A moment bootstrap for the Hubbard model on a two-dimensional net with triangles, four-rings and four sites per cell at n = 1

Spin-½ electrons move on an infinite two-dimensional lattice with sites A, B, C and D in each cell. Each cell's bonds, with the far end's cell offset in brackets, are of five types:
  α: A–B, B–D
  β: A–D
  γ: B–B(0,1)
  δ: B–C(0,1), B–C(1,1)
  ζ: C–C(0,1)
Coordination numbers are 2 for A and D, 6 for B, and 4 for C.

  H = −Σ_bonds t T_ij + Σ_sites U d_i,

with T_ij = Σ_σ (c†_iσ c_jσ + h.c.), n_i = n_i↑ + n_i↓ and d_i = n_i↑ n_i↓. Here t = 1 and U = 4. There is n = 1 electron per site, and e is the ground-state energy per site. Which families of operators raise the lower bound on e most?

Bounds on e are rounded outwards (lower ones down, upper ones up). Gaps and percentages come from the rounded bounds.

For any operators O_a, the matrix ⟨O_a† O_b⟩ is positive semidefinite. The expectation values (moments) of a ground state averaged over the symmetries of H obey this. So the least energy of all symmetric moments that do, and that have the given density, is a lower bound, which a sum of squares certifies. Sites are named by position, so B10 is site B of cell (1,0). The equations of motion
  [c↑(A00), H] = 4 n↓(A00) c↑(A00) − [c↑(B00) + c↑(D00)],
  [c↑(B01), H] = −[c↑(B00) + c↑(A01) + c↑(D01) + c↑(B02) + c↑(C02) + c↑(C12)] + 4 n↓(B01) c↑(B01),
  [c↑(C11), H] = −[c↑(B00) + c↑(B10) + c↑(C10) + c↑(C12)] + 4 n↓(C11) c↑(C11)
suggest which O to try.

Positive density matrices on single bonds, kept throughout, give e ≥ −2.6401. At that optimum the amplitudes g = ⟨c†_i↑ c_j↑⟩ around site B have Σg² = 6 × 0.4808² ≈ 1.387, above Pauli's limit ⟨n↑⟩(1 − ⟨n↑⟩) = 0.500 × 0.500 ≈ 0.250. Operators are taken from windows: those of radius 0 and 1, counted in bonds, around the sites A00 B00 D00 A01 B01 C01 D01 C02 hold 8 and 16 sites. Taking as O every c_i and c†_i in the largest window gives −1.3705. That optimum has Σg² = 2 × 0.220² + 2 × 0.139² + 2 × 0.216² ≈ 0.229. The site is empty, spin up, spin down or doubly occupied with probabilities 0.026, 0.474, 0.474 and 0.026, for which Cauchy–Schwarz allows 0.474(√0.026 + √0.026)² ≈ 0.049, so no state has these moments. Adding b_iσ = (2n_i,−σ − 1)c_iσ gives −0.9323.

Upper bounds come from trial states. Uncorrelated sites, filled at random so as to minimize just the on-site terms, have energy 0. A Hartree–Fock state in a doubled cell (local spins up to 0.41, hardly any net spin) gives e ≤ −0.6511. Separate strips holding 19/21 of the bonds, in matrix-product states of bond dimension 120, give e ≤ −0.6878. A gap is the distance from a lower bound to −0.6878, relative to the energy 0.6878 gained over the uncorrelated sites.

Each round now tries every remaining family and keeps the best. One-site operators fill the window of radius 1, and the others that of radius 0, which has 10 bonds. Here a pair i, j is a bond; a triple i, j, k is any three connected sites; l is two bonds from i; ñ_i = n_i − 1; S is the spin. Adjoints and all spin components are included. The 4-site ρ is the density matrix of the sites A00 B00 D00 B01 and B00 B01 C01 C02. A ground state also has ⟨[H, O]⟩ = 0, which is tried for number-conserving O of low degree whose equation needs no new moments. Trials above a size limit were skipped. Each entry is the rise of the rounded lower bound, in percent of the distance 0.2445 from −0.9323 to the upper bound, and 0 stands for anything under 0.05.
family | new moments at first | round 1 | round 2 | round 3 | round 4
{n_i, n_i², S_i, c†_i c_j} | 277 | 9.7 | 0 | 0 | not tried
{c_i c_i, c_i c_j} | 95 | 3.2 | 0 | 0 | 0
ñ_i c_j | 189 | 3.1 | 1.7 | 2.0 | kept
S_i c_j | 222 | 20.0 | kept | kept | kept
c†_i c_j c_j | 189 | 6.4 | 1.8 | 1.8 | not tried
c†_i c_j c_k | 1129 | 5.1 | not tried | not tried | not tried
c†_i c_l | 63 | 0 | 0 | 0 | 0
c_i c_l | 36 | 0 | 0 | 0 | 0
S_i c_l | 230 | 0 | 1.1 | 0.6 | not tried
4-site ρ | 964 | 19.2 | 2.7 | kept | kept
⟨[H, O]⟩ = 0 | 0 | 0.5 | 0.4 | 1.6 | 0.9
Once 4-site ρ is in, the gain from ⟨[H, O]⟩ = 0 grows from 0.4% to 1.6%. Once S_i c_j is in, the gain from S_i c_l grows from 0% to 1.1%. Most of what 4-site ρ offered in round 1 is also supplied by S_i c_j. Most of what {n_i, n_i², S_i, c†_i c_j} offered in round 1 is also supplied by S_i c_j.

In the ladder each row adds to those above it. The last columns are some uncertified means at one optimum. Sums and limits use their unrounded values.
added | moments | largest matrix | seconds for this solve alone | lower bound | gap | d_i on A and D | T_ij on α | T_ij on γ | T_ij on δ | S_i·S_j on α | Σg² | its Cauchy–Schwarz limit
bonds only | 50 | 4 | <0.1 | −2.6401 | 284% | 0.181 | 1.923 | 1.923 | 1.923 | −0.478 | 1.387 | 0.231
c_i | 74 | 16 | <0.1 | −1.3705 | 99% | 0.038 | 0.880 | 0.556 | 0.865 | −0.692 | 0.229 | 0.049
b_i | 134 | 32 | <0.1 | −0.9323 | 36% | 0.070 | 0.682 | 0.614 | 0.716 | −0.413 | 0.169 | 0.196
S_i c_j | 356 | 52 | 0.2 | −0.8835 | 28% | 0.078 | 0.541 | 0.689 | 0.751 | −0.064 | 0.166 | 0.201
4-site ρ | 1262 | 52 | 4 | −0.8770 | 28% | 0.076 | 0.515 | 0.708 | 0.763 | −0.042 | 0.168 | 0.204
ñ_i c_j | 1447 | 72 | 4 | −0.8721 | 27% | 0.073 | 0.472 | 0.728 | 0.767 | −0.025 | 0.168 | 0.206
⟨[H, O]⟩ = 0 | 1447 | 72 | 5 | −0.8699 | 26% | 0.074 | 0.432 | 0.738 | 0.769 | −0.021 | 0.165 | 0.203
A spin with six neighbours has Σ_j S_i·S_j ≥ −2. In the row 'b_i', site B holds a spin with probability 0.732, which allows −1.464, yet the sum is −2.129. The later rows respect this to 0.01 at that site.

From the bound −0.8699 after round 4, leaving out c_i costs 0.1981; b_i costs 0.1260; 4-site ρ costs 0.0068; ñ_i c_j costs 0.0032; S_i c_j costs 0.0028; ⟨[H, O]⟩ = 0 costs 0.0022.

The gap 0.1821 of the best bound splits among the terms of H by the difference of their uncertified means:
term | coefficient per site | mean in the bound | in the best trial state | part of the gap
d_i on A and D | 2 | 0.07377 | 0.07142 | −0.005
d_i on C | 1 | 0.14868 | 0.13822 | −0.010
T_ij on γ bonds | −0.25 | 0.73843 | 0.44365 | 0.074
T_ij on δ bonds | −0.5 | 0.76917 | 0.67229 | 0.048
T_ij on ζ bonds | −0.25 | 0.79633 | 0.48299 | 0.078
Three smaller terms, not listed, make up −0.003.

Result: −0.8699 ≤ e ≤ −0.6878, a gap of 26%. The best mean-field energy found, −0.6511, is too high by 0.0367 to 0.2188.